Bounds on He₄⁶⁺ (square, R = 1.25 bohr) carried over from other molecules

Two electrons move in the continuum around fixed nuclei: He(1), He(2), He(3) and He(4) go round a square of side R, where R = 1.25. In atomic units Ĥ = h₁ + h₂ + 1/r₁₂, with h = −∇²/2 − 2/r_He(1) − 2/r_He(2) − 2/r_He(3) − 2/r_He(4). Energies omit the nuclear repulsion, 4·4/1.25 + 2·4/1.768 ≈ 17.325. The point group is D4h, with He(1) at (0.88, 0, 0), He(2) at (0, 0.88, 0), He(3) at (−0.88, 0, 0) and He(4) at (0, −0.88, 0). How well do certified results for other charges and sizes bound the energy E of its lowest singlet and triplet, with no new integral?

Bounds are rounded outwards (lower ones down, upper ones up), with L/κ and its weighted sum rounded down and the cost of missing charge up. Percentages come from the printed numbers.

Let another molecule have the certified lower bound L, and fit on some of these centres when enlarged κ times. Scaling gives κT − ΣZ/r + 1/r₁₂ ≥ L/κ with its charges Z, where T is the kinetic energy. Averaging over equivalent placings shares those charges out. From a library of solved molecules of comparable charge and size, a linear program picks some, with weights w that use no more repulsion than Ĥ has (Σw ≤ 1), and leave a share t = 1 − Σwκ ≥ 0 of T. If charges totalling z are missing once w is rounded down, they and tT are bounded like a hydrogenic atom, which costs z²/t for singlets and 5z²/(8t) for triplets. Then E is at least Σ wL/κ less that cost. Each row names a molecule, its charges and the centres that it is put on, and κ is the first two centres' distance here over that in the molecule (rounded up if irrational).

singlets of diatomics | L | κ | Z at He(1) | L/κ | w
Li₂⁴⁺ (3, 3) on He(1), He(3) | −11.539 | 1.767767/2 ≈ 0.88389 | 1.5 | −13.055 | 0.323
C₂¹⁰⁺ (6, 6) on He(1), He(3) | −44.857 | 1.767767/1.25 ≈ 1.41422 | 3 | −31.719 | 0.504
weighted sum |  | 0.99826335 | 1.9965 | −20.2032 | 0.827

With z = 4·0.0035 and t = 0.00173665, E ≥ −20.2032 − 0.1129 = −20.3161.

singlets of up to three centres | L | κ | Z at He(1) | L/κ | w
He₃⁴⁺ (2, 2, 2) on He(1), He(2), He(3) | −7.594 | 1.25/2 = 0.625 | 1.5 | −12.151 | 0.6
Be₂Li⁹⁺ (4, 3, 4) on He(1), He(2), He(3) | −31.781 | 1.25/0.8 = 1.5625 | 2.75 | −20.340 | 0.4
weighted sum |  | 1 | 2 | −15.4266 | 1

No charge is missing, so E ≥ −15.4266.

singlets of up to four centres | L | κ | Z at He(1) | L/κ | w
He₂H₂⁴⁺ (2, 1, 2, 1) on He(1), He(2), He(3), He(4) | −6.484 | 1.25/2.5 = 0.5 | 1.5 | −12.968 | 4/27
Li₄¹⁰⁺ (3, 3, 3, 3) on He(1), He(2), He(3), He(4) | −32.230 | 1.25/0.8 = 1.5625 | 3 | −20.628 | 16/27
weighted sum |  | 1 | 2 | −14.1452 | 20/27

No charge is missing, so E ≥ −14.1452. From above, the library's best singlet trial function for this shape, that of Li₄¹⁰⁺ (3, 3, 3, 3) on He(1), He(2), He(3), He(4), with κ = 1.5625, has T ≤ 8.826, 1/r₁₂ ≤ 1.520 and Σ1/r ≥ 3.547 at He(1)/He(2)/He(3)/He(4), so E ≤ 8.826/1.5625² + (1.520 − 8·3.547)/1.5625 ≤ −13.572.

triplets of diatomics | L | κ | Z at He(1) | L/κ | w
Li₂⁴⁺ (3, 3) on He(1), He(3) | −11.508 | 1.767767/2 ≈ 0.88389 | 1.5 | −13.020 | 0.323
C₂¹⁰⁺ (6, 6) on He(1), He(3) | −44.837 | 1.767767/1.25 ≈ 1.41422 | 3 | −31.705 | 0.504
weighted sum |  | 0.99826335 | 1.9965 | −20.1848 | 0.827

With z = 4·0.0035 and t = 0.00173665, E ≥ −20.1848 − 0.0706 = −20.2554.

triplets of up to three centres | L | κ | Z at He(1) | L/κ | w
He₃⁴⁺ (2, 2, 2) on He(1), He(2), He(3) | −9.278 | 1.25/1.25 = 1 | 1.5 | −9.278 | 1/6
He₃⁴⁺ (2, 2, 2) on He(1), He(2), He(3) | −7.376 | 1.25/2 = 0.625 | 1.5 | −11.802 | 0.5
Be₃¹⁰⁺ (4, 4, 4) on He(1), He(2), He(3) | −34.012 | 1.25/0.8 = 1.5625 | 3 | −21.768 | 1/3
weighted sum |  | 1 | 2 | −14.7034 | 1

No charge is missing, so E ≥ −14.7034.

triplets of up to four centres | L | κ | Z at He(1) | L/κ | w
He₂H₂⁴⁺ (2, 1, 2, 1) on He(1), He(2), He(3), He(4) | −6.479 | 1.25/2.5 = 0.5 | 1.5 | −12.958 | 4/27
Li₄¹⁰⁺ (3, 3, 3, 3) on He(1), He(2), He(3), He(4) | −29.341 | 1.25/0.8 = 1.5625 | 3 | −18.779 | 16/27
weighted sum |  | 1 | 2 | −13.0480 | 20/27

No charge is missing, so E ≥ −13.0480. From above, the library's best triplet trial function for this shape, that of Li₄¹⁰⁺ (3, 3, 3, 3) on He(1), He(2), He(3), He(4), with κ = 1.5625, has T ≤ 11.828, 1/r₁₂ ≤ 1.081 and Σ1/r ≥ 3.520 at He(1)/He(2)/He(3)/He(4), so E ≤ 11.828/1.5625² + (1.081 − 8·3.520)/1.5625 ≤ −12.485.

Solving this system directly shows the losses. In brackets is each bound's distance from the direct upper bound, relative to the ionization energy (the ion's ground energy, from a separate trial function, less this level's upper bound: −7.295 + 13.587 = 6.292 for ¹A₁g, −7.295 + 12.494 = 5.199 for ³Eu):

spin | direct enclosure | direct, without electron repulsion | carried lower bounds | carried upper bound
singlet | [−13.5873234, −13.5873095] | −14.592 (16%) | −20.3161 (107%), −15.4266 (29%), −14.1452 (8.9%) | −13.572 (0.24%)
triplet | [−12.4941093, −12.4940964] | −13.198 (14%) | −20.2554 (149%), −14.7034 (42%), −13.0480 (11%) | −12.485 (0.17%)

The carried bounds alone put the triplet at least 0.5240 above the singlet.